Frustrating spins 1 on a polyhedron of 8 triangles and 1 quadrilateral

All 7 sites have spin s = 1. H = Σ J Sᵢ·Sⱼ over 14 bonds:
J = 1 on 1–2, 1–3, 1–5, 4–7, 5–7, 6–7
J = x on 2–3, 2–5, 2–6, 3–4, 3–5, 4–5, 4–6, 5–6
As x rises from 0, bound the first point x* at which the ground state's total spin changes.

Bounds are rounded outwards (lower ones down, upper ones up), and the intercepts and slopes of the states' lines are rounded up. Percentages come from the printed bounds.

Write H = A + xB. For x ≤ 0, Lieb–Mattis applies to the sublattices {1,7} and {2…6}, of spins 2×1 = 2 and 5×1 = 5, so S = 3. Let E be the lowest energy with S = 3, and F that of the other 7 sectors. Certified diagonalization (<0.1 s) gives, at x = 0:
S | multiplets | energy ≥ | slope ⟨B⟩ ≤
0 | 36 | −6.601 | −0.440
1 | 91 | −7.087 | 1.541
2 | 105 | −7.506 | 4.143
3 | 84 | −7.890 | 7.427
4 | 49 | −5.280 | 7.568
5 | 21 | −2.190 | 7.540
6 | 6 | 1.585 | 7.622
The one sector left out has energy ≥ 5.999.

Split B into solvable pieces, with S(…) summing spins:
  0.5 S(2,4)·S(3,6) ≥ −0.5×2×(2 + 1) = −3
  0.25 S(2,3,5)² ≥ 0; likewise S(4,5,6)²
  0.25 S(2,5,6)² ≥ 0; likewise S(3,4,5)²
Pairs in several pieces get their full J: 2×0.5 = 1 on 2–3, 2–5, 2–6 (and pairs equivalent by symmetry). Subtract the squares' s(s+1) terms, 3×2 = 6. So B ≥ −3 − 6 = −9. By Weyl, F ≥ −7.506 − 9x while E's state at x = 0 gives E ≤ −7.889 + 7.427x, so x* ≥ 0.383/16.427 ≥ 0.0233.

E and F are concave, so they lie above their chords and below their states' lines ⟨A⟩ + x⟨B⟩. The spin holds while one of E's lines is under F's chords, and has changed once one of F's lines is under E's chords. A coarse scan first finds the spin changed at x = 0.5, so start there.
x = 0.5: E ≥ −4.424 with line −7.302 + 5.758x, and F ≥ −7.292 (S = 0) with line −6.046 − 2.488x.
  −7.889 + 7.427x minus F's chord is −0.383 at 0 and 3.1165 at 0.5, so x* ≥ 0.5×0.383/3.4995 ≥ 0.054.
  S = 2's line from x = 0, −7.505 + 4.143x, minus E's chord is 0.385 at 0 and −1.0095 at 0.5, so x* ≤ 0.5×0.385/1.3945 ≤ 0.139.
x = 0.1: E ≥ −7.153 with line −7.883 + 7.312x, and F ≥ −7.098 (S = 2) with line −7.497 + 3.998x.
  [0, 0.1] is safe: at worst, at 0.1, −7.151 < −7.098.
  −7.883 + 7.312x minus F's chord is −0.0538 at 0.1 and 3.065 at 0.5, so x* ≥ 0.1 + 0.4×0.0538/3.1188 ≥ 0.106.
  −7.497 + 3.998x minus E's chord is 0.0558 at 0.1 and −1.074 at 0.5, so x* ≤ 0.1 + 0.4×0.0558/1.1298 ≤ 0.120.
x = 0.13: E ≥ −6.9335 with line −7.8784 + 7.2691x, and F ≥ −6.9787 (S = 2) with line −7.4915 + 3.9461x.
  −7.8784 + 7.2691x minus F's chord is −0.05349 at 0.1 and 0.045283 at 0.13, so x* ≥ 0.1 + 0.03×0.05349/0.098773 ≥ 0.1162.
  −7.4915 + 3.9461x minus E's chord is 0.05611 at 0.1 and −0.045007 at 0.13, so x* ≤ 0.1 + 0.03×0.05611/0.101117 ≤ 0.1167.
x = 0.1164: E ≥ −7.0325 with line −7.8808 + 7.2887x, and F ≥ −7.0325 (S = 2) with line −7.4945 + 3.9702x.
  −7.8808 + 7.2887x minus F's chord is −0.05393 at 0.1 and 0.00010468 at 0.1164, so x* ≥ 0.1 + 0.0164×0.05393/0.05403468 ≥ 0.1163.
  −7.4945 + 3.9702x minus E's chord is 0.00013128 at 0.1164 and −0.044874 at 0.13, so x* ≤ 0.1164 + 0.0136×0.00013128/0.04500528 ≤ 0.1165.

So 0.1163 ≤ x* ≤ 0.1165. The width is 0.17% of the lower end, and Weyl's bound reached 20% of that end. To first order in x, S = 2 would cross at (−7.506 + 7.89)/(7.427 − 4.143) ≈ 0.117. Classical spins start to cant near 0.111. Further diagonalization finds a ground state with S = 2 at x = 0.117; S = 0 at x = 0.5; S = 1 at x = 1, 1.5 and 2; S = 2 at x = 3, 5 and 10.